Raising a lower bound a few operators at a time: the π and unpaired electrons of the radical C[C]=C1CC1 with its C4–C5 bond stretched to 1.70 Å

The radical C₅H₇ (SMILES C[C]=C1CC1, with its heavy atoms numbered from the left), with its C4–C5 bond stretched from 1.50 to 1.70 Å. Bond lengths in Å: C2–C3 1.27. We keep 3 electrons in 3 localized ROHF/6-31G* orbitals of the doublet, and freeze the other 34. Filled in the mean field: 1 = π(C2–C3). Half filled: 2 = sp(C2). Empty: 3 = π*(C2–C3).

Let a_p and b_p remove an up and a down electron from orbital p, and E_pq = a_p†a_q + b_p†b_q. Then H = Σ h_pq E_pq + ½ Σ (pq|rs) (E_pq E_rs − δ_qr E_ps) is defined by these rounded integrals, with h_pq = h_qp and (pq|rs) = (qp|rs) = (rs|pq). Any others are set to zero. That can drop small repulsion integrals. With that and the rounding, this H is only a model of the active space. Energies are in millihartree.
h11 = −1250, h22 = −1138, h33 = −891, h13 = −74
(11|11) = 473, (11|22) = 399, (11|33) = 480, (22|22) = 531, (22|33) = 428, (33|33) = 518
(12|12) = 15, (13|13) = 135, (23|23) = 20
(11|13) = −7, (22|13) = 89, (33|13) = 3
(12|23) = 15

E₀ is the lowest energy of this finite-basis H for 3 electrons with total spin 1/2. ⟨H⟩ is linear in the moments γ_pq = ⟨E_pq⟩ and Γ(pq|rs) = ⟨E_pq E_rs⟩ − δ_qr γ_ps, the spin-free one- and two-electron reduced density matrices (RDMs). As H is real, we can take the state to be real, with γ_pq = γ_qp and Γ(pq|rs) = Γ(rs|pq) = Γ(qp|sr). Minimizing ⟨H⟩ over all values of the moments that meet a chosen set of necessary conditions is a semidefinite program, and gives a lower bound (the variational 2-RDM method, or bootstrap).

Our operators are the excitations E_pq, the triplet excitations M_pq = √6 b_p†a_q, the singlet pairs S_pq = b_q a_p + b_p a_q, the triplet pairs T_pq = √6 a_q a_p, the hole pairs S† and T†, and c_p = √2 a_p and c†. The square roots only clear fractions. Averaging a state over all directions of its spin leaves γ and Γ unchanged, so we always do so, for trial states too. Then γ and Γ determine the averages of our operators' products. Normal ordering gives
⟨E_pq†E_rs⟩ = δ_pr γ_qs + Γ(qp|rs)
⟨M_pq†M_rs⟩ = 3δ_pr γ_qs − Γ(qp|rs) − 2Γ(qs|rp)
⟨S_pq†S_rs⟩ = Γ(pr|qs) + Γ(ps|qr)
For holes, add 2δ_pq w_rs + 2δ_rs w_pq − δ_ps w_rq − δ_rq w_ps to each Γ(pq|rs), where w = δ − γ.

The N-representability conditions that we impose are:
- Sum rules, two for the number of electrons and one for the total spin: R = Σ γ_pp − 3, R_pq = Σ_r Γ(pq|rr) − 2γ_pq and V = Σ Γ(pq|qp) are zero.
- Box bounds: 0 ≤ γ_pp ≤ 2, 0 ≤ Γ(pp|qq) ≤ 4, and any other γ is within ±1 and Γ within ±2.
- ⟨A†A⟩ ≥ 0 for each single operator A above.
- The square O†O has ⟨O†O⟩ ≥ 0 for every real combination O of the operators in a chosen basis, so that their moment matrix ⟨A†B⟩ is positive semidefinite. It has a block for each type of operator, and the constant 1 counts as type E. Complete blocks give the P (S, T), Q (S†, T†) and G (E, M) conditions.

This H is small enough to diagonalize, so we do that first. To make a trial state, we take the main kets of the exact lowest state, and optimize and round their amplitudes. This trial state, which we don't normalize, gives an upper bound. In its kets, pq creates the singlet pair a_p†b_q† + a_q†b_p†, pp creates a_p†b_p†, and a lone p creates a_p†.
ψ = 100|11 2⟩ − 16|33 2⟩ − 6|12 3⟩ − 3|13 2⟩
Its energy is U ≈ −2405.145, and its correlation energy, counted from its first ket, is 23. The orbitals hold 1.95, 1.00 and 0.05 electrons. By the gap we mean U minus the lower bound, and by a gain or loss a rise or fall of the lower bound. We also solve with complete blocks beforehand, and use that bound and E₀ to judge our progress and decide when to stop.

We start with an empty basis. The bound is then −3362.

At each step we look for single operators or small groups that would rule out the current minimizer, and shortlist them, mainly by cheap estimates that use ψ. We try each candidate by solving again, and keep the one that raises the bound most per operator. Those that we show or work through are picked afterwards: the winner, and a sample that favours large gains and violations. Choices are made before rounding, and ties or very near ties are broken arbitrarily. Gains, losses and computed bounds follow from the rounded gaps, so a very small gain or loss shows as zero. Moments, matrix entries, weights and other diagnostics are each rounded from unrounded values, so they can disagree in the last digits, or show as zero when small. Numbers are computed in floating point unless they are called proved. Proved bounds are rounded outwards, and the windows between them come from the printed numbers, as do percentages. By the minimizer we mean the optimal moments, taken near their analytic centre if they aren't unique.

The dual solution is a certificate: it writes ⟨H⟩ as the bound plus nonnegative terms, such as weighted squares. A term's slack is its value in ψ, so the slacks add up to the gap and show where the bound, or ψ, falls short. In a tight certificate, an operator's square can therefore have a large weight only if the operator nearly annihilates ψ. A certificate's split into squares isn't unique, so squares that we quote in different places can come from different splits.

Step 1. The gap is 957. We try 22 candidates, and show 11.
Terms with most slack, taking at most one from each block: 133(2 + Γ(13|22)) has 265; 135(2 + Γ(13|13)) has 228.
(a) The minimizer has Γ(13|22) = −2 (0.00 in ψ; coefficient 178 in ⟨H⟩, counting every term with this moment), Γ(12|23) = −2 (−0.10 in ψ; coefficient 30 in ⟨H⟩), Γ(11|22) = 2, Γ(12|21) = −1, Γ(22|33) = 0 and Γ(23|32) = 0. For O = S23 + 0.9 S12,
⟨O†O⟩ = [Γ(22|33) + Γ(23|32)] + 0.81[Γ(11|22) + Γ(12|21)] + 1.8[Γ(12|23) + Γ(13|22)] = 0.00 + 0.81 − 7.20 = −6.39, against 0.64 in ψ.
Adding S12 and S23 would constrain Γ(13|22) and Γ(12|23), whose box-bound terms have slack 265 + 57 = 322. They gain 119.
(b) The minimizer has Γ(13|33) = 2 (0.00 in ψ; coefficient 6 in ⟨H⟩), Γ(11|13) = 2 (0.00 in ψ; coefficient −14 in ⟨H⟩), Γ(13|13) = −2 (−0.31 in ψ; coefficient 135 in ⟨H⟩), Γ(11|11) = 2, Γ(11|33) = 0, Γ(13|31) = 0 and Γ(33|33) = 0. For O = S13 − S33 − 0.7 S11,
⟨O†O⟩ = [Γ(11|33) + Γ(13|31)] + 2Γ(33|33) + 0.98Γ(11|11) − 4Γ(13|33) − 2.8Γ(11|13) + 2.8Γ(13|13) = 0.00 + 0.00 + 1.96 − 8.00 − 5.60 − 5.60 = −17.24, against 1.1 in ψ.
Adding S11, S13 and S33 would constrain Γ(13|13), Γ(11|13) and Γ(13|33), whose box-bound terms have slack 228 + 119 + 79 = 426. They gain 542.
(c) The minimizer has Γ(13|22) = −2 (0.00 in ψ; coefficient 178 in ⟨H⟩) and Γ(12|23) = −2 (−0.10 in ψ; coefficient 30 in ⟨H⟩). For A = S12† and B = S23†,
⟨A†A⟩ = 2 − γ11 − γ22 + Γ(11|22) + Γ(12|21) = 0
⟨A†B⟩ = −γ13 + Γ(12|23) + Γ(13|22) = −5, ⟨B†B⟩ = 2 − γ22 − γ33 + Γ(22|33) + Γ(23|32) = 1
So O = A + 0.9B has ⟨O†O⟩ = −8.2, against 0.64 in ψ.
Adding S12† and S23† would constrain Γ(13|22), γ13 and Γ(12|23), whose box-bound terms have slack 265 + 57 + 57 = 379. They gain 224.
Gains from other candidates: E13 and E22 → 316; E13 and E31 → 235; M11, M13 and M33 → 504; M12 and M23 → 60; M13, M22 and M33 → 225; M21 and M23 → 330; S11†, S22† and S33† → 309; S11† and S33† → 240.
We keep S11, S13 and S33. To see why S33 and S11 go together, note that S33|33 2⟩ = S11|11 2⟩. These kets have amplitudes −16 and 100 in ψ, so they cancel in S33 + 0.16 S11. Its square averages to 0 in ψ, against 0.10 for S33 alone. The new certificate has S11 in the square of S33 − 0.65 S13 + 0.3 S11, with weight 114, and its cross terms with S11 supply all of the coefficient 135 of Γ(13|13) in ⟨H⟩.

Step 2. The gap is 415. We try 22 candidates, and show 10.
(a) The minimizer has Γ(23|23) = −2 (0.00 in ψ; coefficient 20 in ⟨H⟩), γ22 = 0.95, γ33 = 0.10, Γ(22|33) = 0 and Γ(23|32) = 0. For O = M23 − 0.8 M32,
⟨O†O⟩ = [3γ33 − 2Γ(22|33) − Γ(23|32)] + 0.64[3γ22 − 2Γ(22|33) − Γ(23|32)] + 4.8Γ(23|23) = 0.30 + 1.82 − 9.60 = −7.48, against 1.9 in ψ.
Adding M23 and M32 would constrain Γ(23|23), whose box-bound term has slack 40. They gain 34.
(b) The minimizer has Γ(12|32) = −2 (0.00 in ψ; coefficient 30 in ⟨H⟩), Γ(11|33) = 0.10, Γ(13|31) = −0.05 and Γ(22|22) = 0. For O = S13 + S22,
⟨O†O⟩ = [Γ(11|33) + Γ(13|31)] + 2Γ(22|22) + 4Γ(12|32) = 0.05 + 0.00 − 8.00 = −7.95, against 0 in ψ.
Adding S22 would constrain Γ(12|32), Γ(23|23) and Γ(12|12), whose box-bound terms have slack 60 + 40 + 30 = 130. It gains 129.
(c) The minimizer has Γ(12|32) = −2 (0.00 in ψ; coefficient 30 in ⟨H⟩) and Γ(12|12) = −2 (0.00 in ψ; coefficient 15 in ⟨H⟩). For A = M12, B = M23 and C = M21,
⟨A†A⟩ = 3γ22 − 2Γ(11|22) − Γ(12|21) = 0
⟨A†B⟩ = −3Γ(12|32) = 6, ⟨B†B⟩ = 3γ33 − 2Γ(22|33) − Γ(23|32) = 0.29
⟨A†C⟩ = −3Γ(12|12) = 6, ⟨B†C⟩ = 3γ13 − Γ(12|23) − 2Γ(13|22) = 3.25, ⟨C†C⟩ = 3γ11 − 2Γ(11|22) − Γ(12|21) = 3
So O = A − 0.7B − 0.4C has ⟨O†O⟩ = −11, against 0.6 in ψ.
Adding M12, M21 and M23 would constrain Γ(13|22), Γ(12|32), Γ(12|23) and Γ(12|12), whose box-bound terms have slack 208 + 60 + 57 + 30 = 355. They gain 155.
Gains from other candidates: E12 and E23 → 60; M12 and M23 → 60; M12 and M32 → 188; M13 and M22 → 80; S11†, S13† and S22† → 300; S12† and S23† → 86; T12† and T23† → 61.
We keep S22, which takes a singlet pair from sp(C2). The new certificate has S22 in the square of S22 + 0.18 S13 + 0.12 S33 + 0.09 S11, with weight 42, and its cross terms with S22 supply all of the coefficient 30 of Γ(12|32) in ⟨H⟩.

Step 3. The gap is 286.0. We try 22 candidates, and show 13.
(a) The minimizer has γ13 = −0.91 (0.00 in ψ; coefficient −148 in ⟨H⟩), γ11 = 1.95, γ33 = 0.09, Γ(11|11) = 1.90, Γ(11|13) = 0.22, Γ(11|33) = 0.09 and Γ(13|31) = −0.04. For O = S11† − S13†,
⟨O†O⟩ = [4 − 4γ11 + 2Γ(11|11)] + [2 − γ11 − γ33 + Γ(11|33) + Γ(13|31)] − 2[2Γ(11|13) − 2γ13] = 0.00 + 0.01 − 4.52 = −4.51, against 0.10 in ψ.
Adding S11† and S13† gains 211.7.
(b) For O = M11 + M13,
⟨O†O⟩ = [3γ11 − 3Γ(11|11)] + [3γ33 − 2Γ(11|33) − Γ(13|31)] + 2[3γ13 − 3Γ(11|13)] = 0.15 + 0.13 − 6.78 = −6.50, against 0.18 in ψ.
Adding M11 and M13 gains 193.5.
(c) The minimizer has Γ(13|22) = −2 (0.00 in ψ; coefficient 178 in ⟨H⟩), Γ(12|23) = −2 (−0.10 in ψ; coefficient 30 in ⟨H⟩), γ22 = 0.96, Γ(11|22) = 1.91, Γ(12|21) = −0.96, Γ(22|33) = 0 and Γ(23|32) = 0. For O = M12 − 0.8 M32,
⟨O†O⟩ = [3γ22 − 2Γ(11|22) − Γ(12|21)] + 0.64[3γ22 − 2Γ(22|33) − Γ(23|32)] + 1.6[Γ(12|23) + 2Γ(13|22)] = 0.02 + 1.84 − 9.60 = −7.74, against 1.8 in ψ.
Adding M12 and M32 would constrain Γ(13|22) and Γ(12|23), whose box-bound terms have slack 208 + 57 = 265. They gain 175.6.
Gains from other candidates: the constant and E13 → 84.5; E13 and E22 → 170.6; E13, E22 and E31 → 189.8; M11, M13 and M22 → 256.3; M13 and M22 → 80.1; M31 and M33 → 52.2; S12 and S23 → 117.5; S12† and S23† → 86.1; S13† and S33† → 64.4; T12† and T23† → 59.9.
We keep S11† and S13†. Since S11† puts an electron into the nearly full π(C2–C3), it nearly annihilates ψ, and its square averages to only 0.10 there. The new certificate has S11† in the square of S13† − 0.74 S11†, with weight 71.

Step 4. The gap is 74.3. We try 22 candidates, and show 8.
Slack in each block or other part of the certificate, leaving out any that rounds to zero: box bounds 57, single operators 3, S 10, S† 4.
(a) The minimizer has Γ(12|23) = −2 (−0.10 in ψ; coefficient 30 in ⟨H⟩), Γ(11|22) = 1.88, Γ(12|21) = −0.96, Γ(13|22) = −0.37, Γ(22|33) = 0.03 and Γ(23|32) = −0.03. For O = S23 + 0.8 S12,
⟨O†O⟩ = [Γ(22|33) + Γ(23|32)] + 0.64[Γ(11|22) + Γ(12|21)] + 1.6[Γ(12|23) + Γ(13|22)] = 0.00 + 0.59 − 3.79 = −3.20, against 0.50 in ψ.
Adding S12 and S23 would constrain Γ(12|23), whose box-bound term has slack 57. They gain 62.9, though neither helps alone.
(b) The minimizer has γ22 = 0.96, γ33 = 0.12, Γ(11|33) = 0.09, Γ(13|31) = −0.02 and Γ(22|22) = 0.03. For O = M13 − 0.7 M22,
⟨O†O⟩ = [3γ33 − 2Γ(11|33) − Γ(13|31)] + 0.49[3γ22 − 3Γ(22|22)] + 1.4[2Γ(12|23) + Γ(13|22)] = 0.20 + 1.37 − 6.12 = −4.55, against 1.3 in ψ.
Adding M13 and M22 would constrain Γ(12|23), whose box-bound term has slack 57. They gain 54.0.
(c) The minimizer has γ11 = 1.92 and γ13 = −0.28. For O = E23 + 0.8 E21,
⟨O†O⟩ = [γ33 + Γ(23|32)] + 0.64[γ11 + Γ(12|21)] + 1.6[γ13 + Γ(12|23)] = 0.09 + 0.61 − 3.65 = −2.95, against 0.50 in ψ.
Adding E21 and E23 would constrain Γ(12|23), whose box-bound term has slack 57. They gain 57.1.
Gains from other candidates: M13, M22 and M31 → 68.9; M13 and M33 → 8.3; S12† and S23† → 55.0; S33† → 13.2; T12† and T23† → 50.4.
We keep S12 and S23. The new certificate has S12 in the square of S23 + 0.34 S12, with weight 44, and its cross terms with S12 supply all of the coefficient 30 of Γ(12|23) in ⟨H⟩.

If a square averages to −v at the minimizer, forcing it up to zero should raise the bound by about kv²/2, where k is its stiffness. A new operator often gains more than that, since it allows other squares too. One extra solve gives the stiffness of every square: 1/k = gᵀ(∇²Φ)⁻¹g, where g is the gradient of that average with respect to the independent moments, and Φ = −μ Σ log det is the interior-point solver's barrier, summed over the blocks and scalar inequalities, at the central path's point with μ = gap/200. These estimates can be a poor guide, so we leave them out at steps where box bounds account for much of the gap, and out of a step's table, or its set of worked examples, if that has an estimate far above the gap.

Step 5. The gap is 11.41. We try 18 candidates, and show 9.
Terms with most slack: the square of S23 + 0.34 S12 with weight 44 has 3.4; the square of S13† − 0.54 S11† with weight 69 has 2.0.
(a) The minimizer has γ13 = −0.106 (0.00 in ψ; coefficient −148 in ⟨H⟩), Γ(13|13) = −0.395 (−0.31 in ψ; coefficient 135 in ⟨H⟩), γ11 = 1.91, γ33 = 0.085, Γ(11|11) = 1.85, Γ(11|13) = −0.092, Γ(11|33) = 0.029 and Γ(13|31) = −0.020. For O = M13 + 0.4 M11 − 0.2 M31,
⟨O†O⟩ = [3γ33 − 2Γ(11|33) − Γ(13|31)] + 0.16[3γ11 − 3Γ(11|11)] + 0.04[3γ11 − 2Γ(11|33) − Γ(13|31)] + 0.8[3γ13 − 3Γ(11|13)] + 1.2Γ(13|13) + 0.48Γ(11|13) = 0.217 + 0.029 + 0.228 − 0.034 − 0.474 − 0.044 = −0.078, against 0.023 in ψ.
Adding M11, M13 and M31 would give the enlarged matrix the lowest eigenvalue −0.068, whose eigenvector's square has stiffness 310, which suggests a gain of 0.72. They gain 2.93.
(b) The minimizer has Γ(33|33) = 0.085 (0.050 in ψ). For A = M33 and B = M22,
⟨A†A⟩ = 3γ33 − 3Γ(33|33) = 0
⟨A†B⟩ = −Γ(22|33) − 2Γ(23|32) = −0.17, ⟨B†B⟩ = 3γ22 − 3Γ(22|22) = 2.98
So O = A + 0.06B has ⟨O†O⟩ = −0.010, against 0.025 in ψ.
Adding M22 and M33 would give eigenvalue −0.0092 and stiffness 19000, so we expect 0.80. They gain 0.59.
(c) For O = E13 + 0.2 E31 + 0.1,
⟨O†O⟩ = [γ33 + Γ(13|31)] + 0.04[γ11 + Γ(13|31)] + 0.01 + 0.4Γ(13|13) + 0.24γ13 = 0.065 + 0.076 + 0.010 − 0.158 − 0.025 = −0.032, against 0.013 in ψ.
Adding the constant, E13 and E31 would give eigenvalue −0.033 and stiffness 1600, so we expect 0.87. They gain 1.99.
Gains from other candidates: E13 and E31 → 0.79; M13, M22 and M31 → 6.18; M13 and M31 → 1.87; M31 and M33 → 0.60; S22† → 0.65; S33† → 4.79.
We keep S33†, which puts a singlet pair into π*(C2–C3). Note that S11†|33 2⟩ = S33†|11 2⟩. These kets have amplitudes −16 and 100 in ψ, so they cancel in S11† + 0.16 S33†. Its square averages to 0 in ψ, against 0.10 for S11† alone. The new certificate has S33† in the square of S11† − 0.57 S13† + 0.17 S33†, with weight 55, and its cross terms with S33† supply 37 of the coefficient 135 of Γ(13|13) in ⟨H⟩.

Step 6. The gap is 6.62. We try 17 candidates, and show 7.
Terms with most slack: the square of S23 + 0.24 S12 with weight 63 has 2.5; the square of S12† with weight 54 has 1.8; the square of M33 with weight 47 has 0.7.
The off-diagonal moments that lower the minimizer's energy most, relative to ψ, are Γ(13|13) = −0.36 (−0.31 in ψ; coefficient 135 in ⟨H⟩), γ13 = 0.04 (0.00 in ψ; coefficient −148 in ⟨H⟩), Γ(12|23) = −0.26 (−0.10 in ψ; coefficient 30 in ⟨H⟩) and Γ(12|12) = −0.14 (0.00 in ψ; coefficient 15 in ⟨H⟩).
add | lowest eigenvector of the enlarged matrix | eigenvalue −v | eigenvector's square in ψ | k | kv²/2 | gain
E12, E21, E32 | E12 + 0.2 E32 + 0.1 E21 | −0.078 | 0.055 | 1500 | 4.6 | 2.55
E12, E32 | E12 + 0.2 E32 | −0.060 | 0.040 | 1200 | 2.2 | 1.70
M11, M13, M22 | M11 + 0.3 M13 − 0.06 M22 | −0.012 | 0.034 | 1200 | 0.09 | 0.04
M13, M22, M31 | M13 − 0.2 M31 − 0.1 M22 | −0.058 | 0.019 | 4500 | 7.6 | 4.58
M13, M31 | M13 − 0.2 M31 | −0.0071 | 0.014 | 6400 | 0.16 | 0.13
S12†, S23† | S12† + 0.2 S23† | −0.065 | 0.040 | 1500 | 3.2 | 2.12
S22† | 0.7 S11† + 0.7 S22† + 0.1 S33† + … | −0.25 | <0.001 | 34 | 1.1 | 0.95
We keep M13, M22 and M31. Note that M13|33 2⟩ = −M31|11 2⟩. These kets have amplitudes −16 and 100 in ψ, so they cancel in M13 − 0.16 M31. Its square averages to 0.011 in ψ, against 0.16 for M13 alone. The new certificate has M31 in the square of M13 − 0.16 M31 − 0.07 M22, with weight 113, and its cross terms with M31 supply 108 of the coefficient 135 of Γ(13|13) in ⟨H⟩.

Step 7. The gap is 2.037. We try 10 candidates, and show 4.
Slack by part: single operators 0.40, M 0.23, S 1.41.
Terms with most slack: the square of S22 + 0.27 S33 − 0.2 S13 + 0.16 S11 with weight 26 has 1.3; the square of T13 with weight 33 has 0.35.
(a) The minimizer has Γ(12|12) = −0.21 (0.00 in ψ; coefficient 15 in ⟨H⟩), γ11 = 1.93, γ22 = 1.01, Γ(11|11) = 1.93 and Γ(22|22) = 0.02. For O = S22† + 0.9 S11†,
⟨O†O⟩ = [4 − 4γ22 + 2Γ(22|22)] + 0.81[4 − 4γ11 + 2Γ(11|11)] + 3.6Γ(12|12) = 0.00 + 0.11 − 0.76 = −0.65, against 0.080 in ψ.
Adding S22† would give eigenvalue −0.40 and stiffness 19, so we expect 1.5. It gains 1.445.
(b) The minimizer has Γ(12|12) = −0.21 (0.00 in ψ; coefficient 15 in ⟨H⟩). For A = M12, B = M21 and C = M32,
⟨A†A⟩ = 3γ22 − 2Γ(11|22) − Γ(12|21) = 0.122
⟨A†B⟩ = −3Γ(12|12) = 0.644, ⟨B†B⟩ = 3γ11 − 2Γ(11|22) − Γ(12|21) = 2.90
⟨A†C⟩ = −Γ(12|23) − 2Γ(13|22) = 0.14, ⟨B†C⟩ = −3Γ(12|32) = 0.00, ⟨C†C⟩ = 3γ22 − 2Γ(22|33) − Γ(23|32) = 2.95
So O = A − 0.2B − 0.05C has ⟨O†O⟩ = −0.026, against 0.19 in ψ.
Adding M12, M21 and M32 would give eigenvalue −0.026 and stiffness 82, so we expect 0.028. They gain 0.030, though none of them helps alone.
(c) The minimizer has Γ(11|13) = 0.013 (0.000 in ψ; coefficient −14 in ⟨H⟩) and γ11 = 1.934 (1.945 in ψ). For A = M11, B = M13 and C = M31,
⟨A†A⟩ = 3γ11 − 3Γ(11|11) = 0
⟨A†B⟩ = 3γ13 − 3Γ(11|13) = −0.029, ⟨B†B⟩ = 3γ33 − 2Γ(11|33) − Γ(13|31) = 0.168
⟨A†C⟩ = −3Γ(11|13) = −0.04, ⟨B†C⟩ = −3Γ(13|13) = 0.94, ⟨C†C⟩ = 3γ11 − 2Γ(11|33) − Γ(13|31) = 5.80
So O = A + 0.7B − 0.1C has ⟨O†O⟩ = −0.024, against 0.022 in ψ.
Adding M11 would give eigenvalue −0.022 and stiffness 1300, so we expect 0.31. It gains 0.599.
Gains from other candidates: E12, E21 and E23 → 0.331.
We keep S22†, which puts a singlet pair into sp(C2). The new certificate has S22† in the square of S22† + 0.67 S13† + 0.1 S11† + …, with weight 30, and its cross terms with S22† supply 12 of the coefficient 15 of Γ(12|12) in ⟨H⟩.

With 13 operators added, the bound is −2405.737 and the gap is 0.592. We stop here, because little is left to gain in this way.

To judge what completing one block would gain, we can add up kv²/2 over the negative eigenvectors that it would have at the last minimizer:
block | lowest eigenvalue | Σ kv²/2 | gain
E | −0.0010 | 0.011 | 0.007
M | −0.0046 | 0.063 | 0.152
S† | 0 | 0 | 0.000
T | 0 | 0 | 0.000
T† | 0 | 0 | 0.000
Completing every block, which gives all of P, Q and G, would leave a gap of 0.438. Adding the T1 and T2 conditions as well, ⟨O†O + OO†⟩ ≥ 0 for every cubic O, would leave 0.022.

For a proof in whole numbers, we take the conditions that we chose, and leave out operators or split blocks wherever that loses little. We then search for whole numbers near their sum-of-squares certificate for 40⟨H⟩, by lattice reduction and simulated annealing, having found nothing good enough for 20⟨H⟩. Each Gram matrix Z below is given by its lower triangle. It is positive semidefinite, since in Gaussian elimination every pivot is positive, and so Σ Z_AB ⟨A†B⟩ ≥ 0.

M13: 4867
M31: −786 127
M22: −341 55 24
Pivots: 4867, 0.06, 0.03

S13: 4185
S33: −1331 501
S22: −186 177 300
S11: −229 89 36 16
Pivots: 4185, 78, 113, 0.09

S23: 204
S12: 28 4
Pivots: 204, 0.16

S13†: 5613
S22†: 486 830
S11†: −1534 114 528
S33†: −232 23 82 13
Pivots: 5613, 788, 31, 0.23

Sum rules: −26508 R + 8074 R11 + 6492 R13 + 7882 R22 + 9034 R33 + 298 V
Subtract the averages of all these from 40⟨H⟩. For example, these coefficients of 40⟨H⟩ split as follows:
Γ(12|21): 600 = 4 (S) + 596 (sum rules)
Γ(12|23): 1200 = 1144 (M) + 56 (S)
Γ(13|13): 5400 = 4716 (M) + 356 (S) + 328 (S†)
Γ(13|31): 5400 = −4994 (M) + 4185 (S) + 5613 (S†) + 596 (sum rules)
Γ(23|32): 800 = 204 (S) + 596 (sum rules)
The remainder is −96234 + 2282Γ(11|33) + 252Γ(22|22), which by the box bounds is at least −96234.
So E₀ ≥ −96234/40. The computed bound was −2405.737, so this shorter proof gives up 0.113.

With the trial state, we have proved −2405.850 ≤ E₀ ≤ −2405.145, a window of 0.705, or 3.1% of ψ's correlation energy. Our earlier diagonalization gave E₀ ≈ −2405.168, so the lower bound is off by 0.682 and the upper by 0.023.